Replacing the long-range repulsion in a C₁₂H₁₂ hydrocarbon with one hexagon by a short-range lower bound

The molecule is C₁₂H₁₂, with the SMILES C=CC=C1C=CC(=C)C(=C)C1=C. Its 12 carbons, numbered in that order, have one π orbital each, and the 12 bonds are 1–2–…–8, 9–10, 11–12, 4–11, 7–9 and 9–11. The Hamiltonian is H = −Σ tᵢⱼhᵢⱼ + U Σ nᵢ↑nᵢ↓ + Σ Vᵢⱼ(nᵢ − 1)(nⱼ − 1), where hᵢⱼ = Σσ (c†ᵢσ cⱼσ + h.c.) hops along a bond. The hopping tᵢⱼ is 2.2 eV on 2–3, 4–5, 4–11, 6–7, 7–9 and 9–11, and 2.6 eV on the other bonds, with U = 11.13 eV. The geometry is idealized as flat, with bonds of 1.4 Å, regular rings, radial bonds from the rings and 120° angles in the chains; 1–2–3–4 and 2–3–4–11 are trans. The last sum has each pair of atoms once. At r Å apart, Vᵢⱼ is the Mataga–Nishimoto form U/(1 + Ur/14.4) rounded to 0.01 eV, which at the shortest distances gives 5.35 eV at 1.40 Å, 3.87 eV at 2.425 Å and 3.52 eV at 2.80 Å.

E₀ is the lowest energy of this finite Pariser–Parr–Pople model with 12 π electrons. How much of the repulsion can a short-range model keep, while staying below it as an operator?

Bounds are rounded outwards (lower ones down, upper ones up), and the uniform repulsion W is rounded down. Errors come from the printed numbers.

Up to one-body terms the repulsion is ½Σᵢⱼ Vᵢⱼnᵢnⱼ, with Vᵢᵢ = U. Some of its rows are:
atom 1: 11.13, 5.35, 3.87, 2.88, 2.62, 2.09, 1.87, 1.58, 1.95, 1.68, 2.34, 2.27
atom 2: 5.35, 11.13, 5.35, 3.87, 3.52, 2.62, 2.27, 1.87, 2.34, 1.95, 2.88, 2.62
atom 3: 3.87, 5.35, 11.13, 5.35, 3.87, 2.88, 2.62, 2.09, 2.88, 2.34, 3.87, 3.52
atom 4: 2.88, 3.87, 5.35, 11.13, 5.35, 3.87, 3.52, 2.62, 3.87, 2.88, 5.35, 3.87
atom 5: 2.62, 3.52, 3.87, 5.35, 11.13, 5.35, 3.87, 2.88, 3.52, 2.62, 3.87, 2.88
atom 6: 2.09, 2.62, 2.88, 3.87, 5.35, 11.13, 5.35, 3.87, 3.87, 2.88, 3.52, 2.62

Put xᵢ = nᵢ − 1, so that Σxᵢ = 0; all eigenvalues below are on such neutral vectors. If V − W is positive semidefinite on them, dropping ½x·(V − W)x can only lower the energy. This is Onsager's argument, and it leaves the repulsion W and a one-body potential. The simpler model's ground state, tried in the full H, also gives an upper bound. A uniform on-site W can be as large as V's least eigenvalue, 4.448 eV, whose charge pattern is (0.03, −0.10, 0.20, −0.43, 0.29, −0.26, 0.37, −0.11, −0.44, 0.15, 0.46, −0.16). With W = 4.44 eV, the dropped term's mean in H's numerical ground state is spread over V's eigenvectors as follows.

eigenvalue v | ⟨x²⟩ along it | ½(v − 4.44)⟨x²⟩
4.448 | 0.5464 | 0.002
4.828 | 0.5100 | 0.099
5.069 | 0.5127 | 0.161
5.338 | 0.4537 | 0.204
6.047 | 0.4517 | 0.363
6.472 | 0.4195 | 0.426
7.218 | 0.2093 | 0.291
7.464 | 0.1627 | 0.246
10.340 | 0.1202 | 0.355
11.473 | 0.0624 | 0.219
15.920 | 0.0464 | 0.266

A small semidefinite program then chooses, for each of three ranges, a W that is positive semidefinite on neutral vectors and makes that mean nearly least, and V − W ⪰ 0 is checked exactly after rounding. The longest-ranged W is not shown. The table has each entry where some W isn't 0.

atom or pair | V | W on-site | W up to one bond
1 | 11.13 | 7.55 | 7.77
2 | 11.13 | 3.09 | 6.12
3 | 11.13 | 5.79 | 5.75
4 | 11.13 | 3.65 | 5.81
5 | 11.13 | 4.78 | 6.90
6 | 11.13 | 5.39 | 6.45
7 | 11.13 | 3.18 | 5.70
8 | 11.13 | 6.85 | 6.63
9 | 11.13 | 4.16 | 6.34
10 | 11.13 | 5.73 | 6.74
11 | 11.13 | 4.09 | 5.91
12 | 11.13 | 5.53 | 6.85
1–2 | 5.35 | 0 | 1.35
2–3 | 5.35 | 0 | 0.48
3–4 | 5.35 | 0 | 0.68
4–5 | 5.35 | 0 | 0.94
4–11 | 5.35 | 0 | 0.70
5–6 | 5.35 | 0 | 1.38
6–7 | 5.35 | 0 | 0.71
7–8 | 5.35 | 0 | 0.66
7–9 | 5.35 | 0 | 0.89
9–10 | 5.35 | 0 | 0.99
9–11 | 5.35 | 0 | 0.88
11–12 | 5.35 | 0 | 0.88

Each interacting model's energy is certified by Barta's inequality in Lieb's cone of spin-reflection-positive states, in about 5.5 s. The best determinant found, which breaks spin symmetry with |n↑ − n↓| up to 0.67, gives −19.426 eV, which is 2.885 eV above the last row's upper bound. Errors are measured from that bound, as shares of this correlation energy.

W | largest eigenvalue of V − W | dropped term's mean in H's state | Σ⟨nᵢ↑nᵢ↓⟩ in the simpler model | E₀ ≥ | E₀ ≤ | lower bound's error
none (Hartree) | 15.92 | 10.391 | 3.00 | −36.519 | −18.234 | 492%
uniform on-site | 11.48 | 2.632 | 2.07 | −25.293 | −21.895 | 103%
on-site | 11.06 | 1.876 | 1.95 | −24.421 | −22.027 | 73%
up to one bond | 8.15 | 0.782 | 1.84 | −23.146 | −22.252 | 29%
up to two bonds | 5.56 | 0.509 | 1.80 | −22.844 | −22.285 | 18%
all of V | 0.00 | 0.000 | 1.75 | −22.312 | −22.311 | –

Cutting V off in the fluctuations x, while keeping the one-body potential, isn't safe. Taking U alone or U and the bonds' Vᵢⱼ as W leaves least eigenvalues of −6.68 and −8.39 eV in V − W, and gives energies of about −15.354 and −22.649 eV, the first of which is above E₀.